A parabolic quantum dot with Rashba coupling in a magnetic field

An electron in the continuum plane has H = ½π² + 1.125r² + (σ_xπ_y − σ_yπ_x) + ½σ_z, with π = p + 2(−y, x) for a field B = 4, Pauli matrices σ and ħ = m = e = 1. Enclose E, the second level with J = L_z + σ_z/2 = −5/2.

Bounds, including intermediate ones, are rounded outwards (lower ones down, upper ones up). Relative gaps and percentages come from the printed numbers.

The Fock–Darwin frequencies are Ω = √(2.25 + 4) = 2.5 and Ω ± B/2 = 4.5 and 0.5. With n₊ and n₋ circular quanta, L_z = n₊ − n₋ and the energy is 2.5 + 4.5n₊ + ½n₋ + ½σ_z. The coupling raises n₊ while turning ↑ to ↓, with the squared element (1·4.5)²(n₊ + 1)/2.5 = 8.1(n₊ + 1), and raises n₋ while turning ↓ to ↑, with 0.1(n₋ + 1). The sector is a chain with energies aᵢ and bonds bᵢ from i to i + 1:
i | n₊, n₋, spin | aᵢ | bᵢ²
0 | 0, 2, ↓ | 3 | 0.3
1 | 0, 3, ↑ | 4.5 | 8.1
2 | 1, 3, ↓ | 8 | 0.4
3 | 1, 4, ↑ | 9.5 | 16.2
4 | 2, 4, ↓ | 13 | 0.5
5 | 2, 5, ↑ | 14.5 | 24.3
6 | 3, 5, ↓ | 18 | 0.6
7 | 3, 6, ↑ | 19.5 | 32.4

Cutting the chain gives upper bounds. For lower bounds, Cauchy–Schwarz trades each bond b of the tail for shifts −w and −b²/w of its two sites. If the tail then stays above ε, there are at most as many levels below ε as negative pivots dᵢ = aᵢ − ε − bᵢ²/dᵢ₊₁.

Keep 3 sites, with w alternating between 0.095 and 1.8 from b₂ on. Site 3 becomes 9.5 − 1.8 − 0.4/0.095 ≥ 3.489, and site 4 becomes 13 − 0.095 − 16.2/1.8 ≥ 3.905. Every two sites these rise by 3.9 and 0.50. At ε = 3.416:
  d₂ = 4.584 − 0.095 ≈ 4.489
  d₁ = 1.084 − 8.1/4.489 ≈ −0.72041
  d₀ = −0.416 + 0.3/0.72041 ≈ 0.00043
With one negative pivot, E ≥ 3.416. The plain cut at ε = 3.429 has
  d₂ = 4.571
  d₁ = 1.071 − 8.1/4.571 ≈ −0.70104
  d₀ = −0.429 + 0.3/0.70104 ≈ −0.0011
With two negative pivots, E ≤ 3.429.

Keep 6 sites, with w alternating between 1.7 and 0.042 from b₅ on. Site 6 becomes 18 − 0.042 − 24.3/1.7 ≥ 3.6638823, and site 7 becomes 19.5 − 1.7 − 0.6/0.042 ≥ 3.5142857. Every two sites these rise by 0.24 and 2.6. At ε = 3.4167176:
  d₅ = 11.0832824 − 1.7 ≈ 9.383282
  d₄ = 9.5832824 − 0.5/9.383282 ≈ 9.52999614
  d₃ = 6.0832824 − 16.2/9.52999614 ≈ 4.38338664
  d₂ = 4.5832824 − 0.4/4.38338664 ≈ 4.492028757
  d₁ = 1.0832824 − 8.1/4.492028757 ≈ −0.71991176
  d₀ = −0.4167176 + 0.3/0.71991176 ≈ 0.00000014
With one negative pivot, E ≥ 3.4167176. The plain cut at ε = 3.4167216 has
  d₅ = 11.0832784
  d₄ = 9.5832784 − 0.5/11.08328 ≈ 9.5381654
  d₃ = 6.0832784 − 16.2/9.5381654 ≈ 4.38483857
  d₂ = 4.5832784 − 0.4/4.38483857 ≈ 4.4920549733
  d₁ = 1.0832784 − 8.1/4.4920549733 ≈ −0.7199052316
  d₀ = −0.4167216 + 0.3/0.7199052316 ≈ −0.000000083
With two negative pivots, E ≤ 3.4167216.

In exact arithmetic, with gaps relative to the oscillator energy 2.5:
sites | first w | lower | upper | relative gap | seconds
2 | 1.9 | 3.3 | 4.7 | 0.56 | 0.04
3 | 0.095 | 3.416 | 3.429 | 0.0052 | 0.04
4 | 1.7 | 3.4165 | 3.4200 | 0.0014 | 0.04
5 | 0.054 | 3.416717 | 3.416743 | 1.0e-5 | 0.04
6 | 1.7 | 3.4167176 | 3.4167216 | 1.6e-6 | 0.04
8 | 1.7 | 3.4167177550 | 3.4167177565 | 6.0e-10 | 0.04

The eigenstate's weights on sites 0 to 5 are about 0.55038, 0.31859, 0.12789, 0.00266, 4.7e-4 and 2.7e-6 (uncertified). They give ⟨σ_z⟩ ≈ −0.357. Second-order perturbation theory from site 1 gives 4.5 + 0.3/1.5 − 8.1/3.5 ≈ 2.386, which is below the best lower bound by 41% of 2.5.

The lowest level at six values of J:
J | without the coupling | lower | upper
3/2 | 7.5 | 4.85557 | 4.85558
1/2 | 3 | 1.40418 | 1.40419
−1/2 | 2 | 1.66834 | 1.66835
−3/2 | 2.5 | 2.05175 | 2.05176
−5/2 | 3 | 2.46125 | 2.46126
−7/2 | 3.5 | 2.88441 | 2.88442
Of these, J = 1/2 is the lowest.